24 particles with the Coulomb repulsion 1/r in a periodic 2D cell

24 identical classical particles lie in a periodic cell of area 24, which is a √3 : 2 rectangle. They and their images interact by v(r) = 1/r, in a uniform neutralizing background. Enclose e₀, the least value of the energy per particle e.

Bounds, including those on the frustration, are rounded outwards (lower ones down, upper ones up) after allowing for numerical error, which can move even a round value. Gaps come from the printed bounds.

The edges are 4.559, 5.264, and the wave exp(2πik·x) with indices (n₁ n₂) has k² = q/83.138, where q = 4n₁² + 3n₂². Take Ewald's split v = s + w with s = erfc(√π r)/r, and let a hat denote the Fourier transform. Then e = b + ½ Σ s(r) + ½ Σ m ŵ(k). The first sum is over a particle's partners and images, averaged over particles, and the second over k ≠ 0, with m = |Σ exp(2πik·x)|²/576. The constant is b = [−ŝ(0) − w(0)]/2 = −2. Both sums are nonnegative, so e₀ ≥ −2.0001.

A Bravais lattice fits if its reciprocal basis has integer indices with determinant ±24. The best found are:
basis | q | first three r (partners) | ½ Σ s | ½ Σ m ŵ | e, at most
(4 3) (4 −3) | 91, 91 | 1.046 (4), 1.14 (2), 1.755 (2) | 0.02045 | 0.02045 | −1.95910
(1 5) (5 1) | 79, 103 | 0.975 (2), 1.113 (2), 1.161 (2) | 0.02279 | 0.02279 | −1.95442
(4 2) (0 6) | 76, 108 | 0.956 (2), 1.14 (2), 1.161 (2) | 0.024192 | 0.024192 | −1.95161
(3 4) (3 −4) | 84, 84 | 1.005 (4), 1.316 (2), 1.52 (2) | 0.02421 | 0.02421 | −1.95158
None of 304 numerical descents beats the first.

Following Delsarte and Yudin, move a function g(x) = Σ g_k cos(2πk·x)/24 from the first sum to the second. Both stay nonnegative if g lies below s summed over images and g_k ≥ −ŵ(k), and the bound rises by [g₀ − g(0)]/2. Linear programs find g, and Taylor bounds on boxes prove the inequality. Gaps are relative to the 0.0409 between b and the upper bound. Unused waves have g_k = 0, so their ½ Σ m ŵ is dropped, which is listed for the best trial on the same scale. The relaxed (dual) optimum can give an unused wave an impossible m ≤ −0.002, and the first with k² < 5.5 is named.
q up to | waves | lower bound | gap | dropped | violated | seconds
27 | 22 | −1.9974 | 94% | 50% | m(2 2) = −0.74 | 0.2
52 | 50 | −1.9827 | 58% | 50% | m(3 3) = −0.065 | 0.2
91 | 86 | −1.9715 | 30% | 9.2% | m(5 3) = −0.34 | 0.4
183 | 166 | −1.96001 | 2.2% | under 0.1% | m(6 4) = −0.087 | 0.5
279 | 254 | −1.95963 | 1.3% | under 0.1% | m(8 3) = −0.15 | 2.4
412 | 378 | −1.95958 | 1.2% | under 0.1% | m(4 11) = −0.0085 | 1.8
So −1.95958 ≤ e₀ ≤ −1.95910.

Some waves of the best certificate, with m averaged over those related by symmetry (uncertified; 0 means zero within the solvers' tolerance):
indices | number | q | k | ŵ | ŵ + g_k | m, relaxed | m, trial
(0 1) | 2 | 3 | 0.190 | 3.34 | 3.37 | 0 | 0
(1 0) | 2 | 4 | 0.219 | 2.66 | 2.68 | 0 | 0
(1 1) | 4 | 7 | 0.290 | 1.61 | 1.63 | 0 | 0
(3 3) | 4 | 63 | 0.871 | 0.0334 | 0.0132 | 0 | 0
(2 4) | 4 | 64 | 0.877 | 0.0318 | 0.0121 | 0 | 0
(4 0) | 2 | 64 | 0.877 | 0.0318 | 0.0110 | 0 | 0
(4 1) | 4 | 67 | 0.898 | 0.0272 | 0.00834 | 0 | 0
(0 5) | 2 | 75 | 0.950 | 0.0182 | 0.0031 | 0 | 0
(4 2) | 4 | 76 | 0.956 | 0.0173 | 0.0025 | 0 | 0
(1 5) | 4 | 79 | 0.975 | 0.0149 | 0.00098 | 0 | 0
(3 4) | 4 | 84 | 1.005 | 0.0117 | 0 | 0.10 | 0
(2 5) | 4 | 91 | 1.046 | 0.00834 | 0 | 0.36 | 0
(4 3) | 4 | 91 | 1.046 | 0.00834 | 0 | 0.34 | 1
(5 0) | 2 | 100 | 1.097 | 0.00545 | 0 | 0.40 | 0
(5 1) | 4 | 103 | 1.113 | 0.00474 | 0 | 0.16 | 0
(0 6) | 2 | 108 | 1.140 | 0.00375 | 0 | 0.32 | 1
(3 5) | 4 | 111 | 1.155 | 0.00327 | 0 | 0.18 | 0
(1 6) | 4 | 112 | 1.161 | 0.00312 | 0 | 0.022 | 0
(4 4) | 4 | 112 | 1.161 | 0.00312 | 0.00039 | 0 | 0
(5 2) | 4 | 112 | 1.161 | 0.00312 | 0.00027 | 0 | 0
Over all waves, and from unrounded values, the trial's ½ Σ (ŵ + g_k) m is under 1% of the gap, and its pairs' s − g is the rest.

The infinite triangular crystal has e = −1.960516. This cell provably frustrates it, by between 0.00093 and 0.0015 per particle.